The lowest ¹P° level of He, with all forces screened at κ = 0.08

Two electrons move in continuous space around a fixed nucleus of charge 2. In atomic units,
H = p₁²/2 + p₂²/2 − 2exp(−0.08r₁)/r₁ − 2exp(−0.08r₂)/r₂ + exp(−0.08r₁₂)/r₁₂.
The ¹P° sector has L = 1, odd parity and symmetry in the positions of 1 and 2. Its continuum starts at E∞, the screened 1s energy of He⁺. Enclose its lowest level E₁, relative to the binding energy B₁ = E∞ − E₁, taking the bound on E₂ from a homotopy.

Bounds and the final range are rounded outwards (lower ends down, upper ends up), but Ritz values along the path to the nearest. Gaps, shortfalls and margins come from the printed numbers, unless stated otherwise.

The start. Dropping exp(−0.08r₁₂)/r₁₂ leaves H(0), two electrons in −2exp(−0.08r)/r. Counting nodes in interval arithmetic gives −1.84467855 ≤ E∞ ≤ −1.84467854. Every other orbital lies above −0.36, and twice that exceeds E∞, so below E∞ one electron stays in 1s. Screening raises a level by between 0 and 0.16:
orbital | Coulomb | screened ≥ | Coulomb + 0.16
2p | −0.50000 | −0.35492 | −0.34000
3p | −0.22222 | −0.09654 | −0.06222
4p | −0.12500 | −0.02223 | 0.03500
There is no 5p level below −0.002.
Adding E∞, the lowest ¹P° levels of H(0) are at least −2.19960 (1s2p), −1.94122 (1s3p), −1.86691 (1s4p) and −1.84668 (all the rest).

The homotopy. H(t) = H(0) + t exp(−0.08r₁₂)/r₁₂ increases with t, so a lower bound on a level holds for all later t. Each step picks a t at which level j is still under the known bound ρ on level j + 1, and bounds level j by Temple's inequality, Eⱼ ≥ ⟨H⟩ − σ²/(ρ − ⟨H⟩), for a function of 120 terms with variance σ². It starts from H(0)'s level 4, and rounds each bound down:
t | known | ⟨H(t)⟩ | σ² | new
0.575 | E₄ ≥ −1.84668 | −1.847227 | 3.51e-7 | E₃ ≥ −1.84787
1 | E₃ ≥ −1.84787 | −1.8507758 | 1.087e-6 | E₂ ≥ −1.85115
So the index falls from 4 to 2, and that level's Ritz value at t = 1 is −1.85078.

The lowest Ritz values along the path, in the homotopy's space of 120 terms, with – for those above E∞:
t | E₁ | E₂ | E₃
0 | −2.19960 | −1.94121 | −1.86690
0.25 | −2.09922 | −1.90784 | −1.85591
0.5 | −2.01712 | −1.88185 | −1.84869
0.75 | −1.95198 | −1.86295 | −1.84502
1 | −1.90267 | −1.85078 | –

Temple and Lehmann. Take the bound on E₂ as ρ = −1.85115. No level lies between E₁ and ρ, so (H − E₁)(H + 1.85115) ≥ 0. Any ψ with ⟨H⟩ < −1.85115 and variance σ² then gives E₁ ≥ ⟨H⟩ − σ²/(−1.85115 − ⟨H⟩). Temple's bound uses the lowest Rayleigh–Ritz function, and Lehmann's the function that maximizes the right-hand side, among
ψ = [w₂P(Ω) + w₁P(Ω − 2)] exp(−2r₁ − 0.85r₂) + w₂P(Ω − 2) exp(−3r₁ − 3r₂) + (1 ↔ 2),
where wⱼ = xⱼ + iyⱼ, and each P(n) is any polynomial of degree n in r₁, r₂, r₁₂ (absent for n < 0). The table gives the Ritz upper bound, that function's variance, the two lower bounds, and the gap from Lehmann to Ritz.
Ω | terms | Ritz | σ² | Temple | Lehmann | gap/B₁ | seconds
0 | 1 | −1.823 | 0.0894 | – | – | – | 0.02
1 | 4 | −1.889 | 0.0102 | −2.16 | −2.13 | 4.2 | 0.04
2 | 12 | −1.900 | 0.00377 | −1.978 | −1.919 | 0.33 | 0.2
3 | 28 | −1.9022 | 9.70e-4 | −1.922 | −1.9047 | 0.043 | 0.5
4 | 55 | −1.90259 | 2.17e-4 | −1.9069 | −1.90290 | 0.0053 | 1
5 | 96 | −1.902656 | 3.86e-5 | −1.90341 | −1.902691 | 6.0e-4 | 3
6 | 154 | −1.9026650 | 6.35e-6 | −1.90279 | −1.9026686 | 6.2e-5 | 6
Up to Ω = 0 the Ritz value exceeds −1.85115, so no lower bound is given. At Ω = 2, by the unrounded values, Lehmann gives up about 0.0012 in ⟨H⟩ to cut σ² from 0.00377 to 9.33e-4. Interval arithmetic certifies −1.9026686 ≤ E₁ ≤ −1.9026650, and the upper bound gives the scale B₁ ≈ 0.05799.

A certificate of 8 terms:
ψ = (1 + 0.36r₂ + 0.38r₁₂ − 0.14r₁r₂ + 0.14r₁r₁₂ − 0.075r₁₂² + 0.037r₂³ + 0.0079r₂r₁₂²) w₂ exp(−2r₁ − 0.85r₂) + (1 ↔ 2)
has ⟨H⟩ ≈ −1.90178 and σ² ≈ 4.55e-4. Subtracting 4.55e-4/0.05063 gives E₁ ≥ −1.9108, which is 0.14 B₁ short of the upper bound. Refitting without each term in turn, with unrounded coefficients, multiplies the shortfall by 7.1, 2.6, 4.1, 2.8, 2.8, 2.3, 11, 1.5.

Where the slack in E₁ is. By quadrature, each range of the larger distance holds these shares of the Ritz function's probability and variance:
max(r₁, r₂) | probability at Ω = 5 | σ² at Ω = 2 | σ² at Ω = 5
below 0.2 | < 0.1% | 2.5% | 24.1%
0.2 to 1 | 0.2% | 58.2% | 38.7%
1 to 5 | 49.3% | 31.9% | 18.3%
5 to 10 | 45.4% | 5.9% | 10.8%
above 10 | 5.1% | 1.5% | 8.1%

What the starting level buys:
start at t = 0 | steps in t | E₂ ≥ | margin over E₁'s upper bound, in B₁
E₂ ≥ −1.94122 | none | −1.94122 | too low
E₃ ≥ −1.86691 | 0.67 | −1.8697 | 0.57
E₄ ≥ −1.84668 | 0.575, 1 | −1.85115 | 0.89

What follows. One unit of energy is about 27.211 eV, and the approximate values come from the lower ends. The last 2 columns show how far each lower bound falls short of the best upper one, divided by that level's scale.
k | Bₖ | ≈ Bₖ in eV | H(0) | Lehmann
1 | 0.0579864 to 0.0579901 | 1.58 | 5.1 | 6.2e-5
The second ¹P° level is bound by at most 0.0065.